Replacing the long-range repulsion in an acyclic C₁₀H₁₂ non-Kekulé diradical by a short-range lower bound

The molecule is C₁₀H₁₂, with the SMILES [CH2]C=C(C=C)C([CH2])=CC=C. Its 10 carbons, numbered in that order, have one π orbital each, and the nine bonds are 1–2–3–4–5, 6–7, 8–9–10, 3–6 and 6–8. The Hamiltonian is H = −t Σ hᵢⱼ + U Σ nᵢ↑nᵢ↓ + Σ Vᵢⱼ(nᵢ − 1)(nⱼ − 1), where hᵢⱼ = Σσ (c†ᵢσ cⱼσ + h.c.) hops along a bond. Here t = 2.4 eV and U = 11.26 eV. The geometry is idealized as flat, with bonds of 1.4 Å and 120° angles; 1–2–3–6, 6–3–4–5, 2–3–6–7, 3–6–8–9 and 6–8–9–10 are trans. The last sum has each pair of atoms once. At r Å apart, Vᵢⱼ is Ohno's form U/√(1 + (Ur/14.4)²) rounded to 0.01 eV, which at the shortest distances gives 7.59 eV at 1.40 Å, 5.25 eV at 2.425 Å and 4.68 eV at 2.80 Å.

E₀ is the lowest energy of this finite Pariser–Parr–Pople model with 10 π electrons. How much of the repulsion can a short-range model keep, while staying below it as an operator?

Bounds are rounded outwards (lower ones down, upper ones up), and the uniform repulsion W is rounded down. Errors come from the printed numbers.

Up to one-body terms the repulsion is ½Σᵢⱼ Vᵢⱼnᵢnⱼ, with Vᵢᵢ = U. Some of its rows are:
atom 1: 11.26, 7.59, 5.25, 4.68, 5.25, 3.67, 2.87, 3.28, 2.51, 2.20
atom 2: 7.59, 11.26, 7.59, 5.25, 4.68, 5.25, 3.67, 4.68, 3.28, 2.77
atom 3: 5.25, 7.59, 11.26, 7.59, 5.25, 7.59, 5.25, 5.25, 3.67, 2.87
atom 4: 4.68, 5.25, 7.59, 11.26, 7.59, 5.25, 4.68, 3.67, 2.87, 2.31
atom 5: 5.25, 4.68, 5.25, 7.59, 11.26, 3.67, 3.28, 2.87, 2.31, 1.95
atom 6: 3.67, 5.25, 7.59, 5.25, 3.67, 11.26, 7.59, 7.59, 5.25, 3.67
atom 7: 2.87, 3.67, 5.25, 4.68, 3.28, 7.59, 11.26, 5.25, 4.68, 3.28
atom 8: 3.28, 4.68, 5.25, 3.67, 2.87, 7.59, 5.25, 11.26, 7.59, 5.25

Put xᵢ = nᵢ − 1, so that Σxᵢ = 0; all eigenvalues below are on such neutral vectors. If V − W is positive semidefinite on them, dropping ½x·(V − W)x can only lower the energy. This is Onsager's argument, and it leaves the repulsion W and a one-body potential. The simpler model's ground state, tried in the full H, also gives an upper bound. A uniform on-site W can be as large as V's least eigenvalue, 1.773 eV, whose charge pattern is (0.09, −0.31, 0.58, −0.30, 0.09, −0.55, 0.21, 0.31, −0.15, 0.03). With W = 1.77 eV, the dropped term's mean in H's numerical ground state is spread over V's eigenvectors as follows.

eigenvalue v | ⟨x²⟩ along it | ½(v − 1.77)⟨x²⟩
1.773 | 0.6352 | 0.001
2.481 | 0.5876 | 0.209
3.017 | 0.5866 | 0.366
3.228 | 0.5427 | 0.396
5.179 | 0.3376 | 0.575
5.922 | 0.2893 | 0.601
8.993 | 0.1170 | 0.423
10.781 | 0.1345 | 0.606
17.939 | 0.0372 | 0.301

A small semidefinite program then chooses, for each of three ranges, a W that is positive semidefinite on neutral vectors and makes that mean nearly least, and V − W ⪰ 0 is checked exactly after rounding. The table has each entry where some W isn't 0.

atom or pair | V | W on-site | W up to one bond | W up to two bonds
1 | 11.26 | 4.31 | 5.77 | 5.58
2 | 11.26 | 1.52 | 5.14 | 5.62
3 | 11.26 | 1.75 | 3.47 | 6.36
4 | 11.26 | 1.87 | 5.04 | 5.98
5 | 11.26 | 3.56 | 5.91 | 6.06
6 | 11.26 | 0.19 | 4.01 | 4.33
7 | 11.26 | 5.00 | 5.95 | 3.86
8 | 11.26 | 3.27 | 3.29 | 4.13
9 | 11.26 | 0.93 | 4.43 | 7.93
10 | 11.26 | 5.80 | 6.99 | 10.17
1–2 | 7.59 | 0 | 2.49 | 2.28
2–3 | 7.59 | 0 | 1.09 | 2.79
3–4 | 7.59 | 0 | 1.01 | 2.89
3–6 | 7.59 | 0 | 0.89 | 2.25
4–5 | 7.59 | 0 | 2.58 | 2.67
6–7 | 7.59 | 0 | 1.85 | 0.68
6–8 | 7.59 | 0 | 0.90 | 0.86
8–9 | 7.59 | 0 | 0.66 | 2.68
9–10 | 7.59 | 0 | 2.30 | 5.52
1–3 | 5.25 | 0 | 0 | 0.76
2–4 | 5.25 | 0 | 0 | 0.86
2–6 | 5.25 | 0 | 0 | 0.63
3–5 | 5.25 | 0 | 0 | 0.88
3–7 | 5.25 | 0 | 0 | 0.21
3–8 | 5.25 | 0 | 0 | 0.27
4–6 | 5.25 | 0 | 0 | 0.60
6–9 | 5.25 | 0 | 0 | 0.30
7–8 | 5.25 | 0 | 0 | −1.05
8–10 | 5.25 | 0 | 0 | 1.69

Each interacting model's energy is certified by Barta's inequality in Lieb's cone of spin-reflection-positive states, in about 0.1 s. The best determinant found, with Sᶻ = 1, gives −18.211 eV, which is 1.106 eV above the last row's upper bound. Errors are measured from that bound, as shares of this correlation energy.

W | largest eigenvalue of V − W | dropped term's mean in H's state | Σ⟨nᵢ↑nᵢ↓⟩ in the simpler model | E₀ ≥ | E₀ ≤ | lower bound's error
none (Hartree) | 17.94 | 6.368 | degenerate | −27.324 | – | 724%
uniform on-site | 16.17 | 3.478 | 2.03 | −23.465 | −18.461 | 375%
on-site | 15.10 | 2.206 | 1.84 | −21.918 | −18.805 | 235%
up to one bond | 10.41 | 1.048 | 1.74 | −20.461 | −19.205 | 103%
up to two bonds | 8.21 | 0.615 | 1.70 | −19.984 | −19.253 | 60%
all of V | 0.00 | 0.000 | 1.63 | −19.318 | −19.317 | –

Cutting V off in the fluctuations x, while keeping the one-body potential, isn't safe. Taking U alone or U and the bonds' Vᵢⱼ as W leaves least eigenvalues of −9.49 and −10.46 eV in V − W, and gives energies of about −11.062 and −20.386 eV, the first of which is above E₀.